Temple and Lehmann bounds for a Cornell potential with a softened coupling for charmonium in the s wave

In the continuum in three dimensions, H = −0.625∇² + V(r), in GeV and GeV⁻¹, for two quarks of mass 1.6, with V(r) = −0.6(1 − e^(−r))/r + 0.16r. Bound the lowest level E with ℓ = 0, using N-term polynomials in r times r e^(−0.7r) or in r² times r e^(−0.125r²) as reduced radial functions. Errors are relative to the kinetic energy.

Bounds are rounded outwards (lower ones down, upper ones up), and Temple's parameter ρ is rounded down. Errors and the gap come from the printed numbers.

Temple's bound, E ≥ ⟨H⟩ − σ²/(ρ − ⟨H⟩) with σ² = ⟨H²⟩ − ⟨H⟩², follows from (H − E)(H − ρ) ≥ 0. It needs a ρ above ⟨H⟩ and no higher than the rest of this sector's spectrum. Interval arithmetic shows V ≥ 1.2057 − 0.002477475/sinh²(0.22r) − 1.4577959 sech²(0.22r). That Pöschl–Teller potential, a constant plus 0.625[α²s(s − 1)/sinh²(αr) − α²b(b + 1) sech²(αr)] with α = 0.22, s = 0.91 and b = 6.46, adds 0.625[−α²(b − s − 2n)²] to that constant for n nodes. It therefore has its second level at 1.2057 + 0.625[−(0.22·3.55)²] ≈ 0.8245, so take ρ = 0.82. For reference, node counting gives 0.33328424 < E < 0.33328425, with a kinetic energy near 0.254. The tables give the N-term Ritz upper bound, that state's variance and Temple bound, and Lehmann's lower bound. Brackets give errors from the middle of the node count's interval.

For u = r e^(−0.7r), Hu/u = 0.275/r − 0.30625 + 0.16r + 0.6e^(−r)/r. ⟨1/r⟩ = 0.7, ⟨r⟩ = 15/7 ≈ 2.142857 and ⟨e^(−r)/r⟩ = 343/1440 ≈ 0.2381944, so ⟨H⟩ ≈ 0.3720238. The square is 0.075625/r² − 0.1684375/r + 0.1817890625 − 0.098r + 0.0256r² + 0.33e^(−r)/r² − 0.3675e^(−r)/r + 0.192e^(−r) + 0.36e^(−2r)/r², so ⟨H²⟩ ≈ 0.074112500 − 0.117906250 + 0.181789063 − 0.210000000 + 0.156734694 + 0.188650000 − 0.087536458 + 0.038111111 + 0.145270588 ≈ 0.36922525 and σ² ≈ 0.230824. Temple subtracts 0.230824/0.447976 ≈ 0.5153.
With u normalized and ru added, the matrices of 1, H and H² are S ≈ [[1, 2.14286], [2.14286, 6.12245]], H ≈ [[0.372024, 0.717439], [0.717439, 2.9867]] and G ≈ [[0.369225, −0.042298], [−0.042298, 2.25376]]. From the unrounded entries, Ritz's equation is λ² − 1.43058λ + 0.389651 ≈ 0. Lehmann's bound, the best Temple bound in the span, is the root below ρ of det(G − ρH − λ(H − ρS)), here λ² − 7.96947λ + 2.41385 ≈ 0.
N | Ritz | its σ² | its Temple bound | Lehmann
1 | 0.373 (16%) | 0.231 | −0.144 (188%) | −0.144 (188%)
2 | 0.367 (13%) | 0.131 | 0.077 (101%) | 0.315 (7.2%)
3 | 0.3380 (1.9%) | 0.00729 | 0.322 (4.4%) | 0.3310 (0.90%)
4 | 0.33378 (0.20%) | 0.00731 | 0.318 (6.0%) | 0.3311 (0.86%)
6 | 0.33343 (0.057%) | 0.00121 | 0.3309 (0.94%) | 0.33293 (0.14%)
8 | 0.3332869 (0.0010%) | 0.0000809 | 0.33312 (0.065%) | 0.333257 (0.011%)
At N = 8 (70 ms), the Ritz state's innermost 1% of probability carries 88% of σ², and its outermost 1% carries 2%. The node count's ρ = 0.855 would take Lehmann's bound to 0.3332789 (0.0021%).

For u = r e^(−0.125r²), Hu/u = −0.6/r + 0.46875 + 0.16r − 0.0390625r² + 0.6e^(−r)/r. ⟨1/r⟩ = 1/√π ≈ 0.564190, ⟨r⟩ = 4/√π ≈ 2.25676, ⟨r²⟩ = 6 and ⟨e^(−r)/r⟩ ≈ 0.136606, so ⟨H⟩ ≈ 0.338906. The square is 0.36/r² − 0.5625/r + 0.0277265625 + 0.196875r − 0.01102109375r² − 0.0125r³ + 0.00152587890625r⁴ − 0.72e^(−r)/r² + 0.5625e^(−r)/r + 0.192e^(−r) − 0.046875r e^(−r) + 0.36e^(−2r)/r², so ⟨H²⟩ ≈ 0.1800000 − 0.3173566 + 0.0277266 + 0.4442993 − 0.0661266 − 0.2256758 + 0.0915527 − 0.1539301 + 0.0768409 + 0.0296393 − 0.0111413 + 0.0459712 ≈ 0.1217996 and σ² ≈ 0.006942. Temple subtracts 0.006942/0.4811 ≈ 0.01443.
Adding r²u gives S ≈ [[1, 6], [6, 60]], H ≈ [[0.338906, 2.14595], [2.14595, 34.7437]] and G ≈ [[0.1218, 0.871315], [0.871315, 25.1806]]. From the unrounded entries, Ritz's equation is λ² − 1.22194λ + 0.298739 ≈ 0. Lehmann's is λ² − 1.45850λ + 0.368150 ≈ 0.
N | Ritz | its σ² | its Temple bound | Lehmann
1 | 0.33891 (2.2%) | 0.00694 | 0.3244 (3.5%) | 0.3244 (3.5%)
2 | 0.3380 (1.9%) | 0.00638 | 0.3247 (3.4%) | 0.3247 (3.4%)
3 | 0.33421 (0.36%) | 0.00227 | 0.3295 (1.5%) | 0.3304 (1.1%)
4 | 0.33378 (0.20%) | 0.00148 | 0.3307 (1.0%) | 0.3309 (0.94%)
6 | 0.33341 (0.050%) | 0.000570 | 0.3322 (0.43%) | 0.33229 (0.39%)
8 | 0.333329 (0.018%) | 0.000280 | 0.33275 (0.21%) | 0.33277 (0.20%)
At N = 8 (1.8 s), the Ritz state's innermost 1% of probability carries 37% of σ², and its outermost 1% carries 8%.

With ρ = 0.82, the tables give at best 0.333257 ≤ E ≤ 0.3332869, a gap of 0.012%.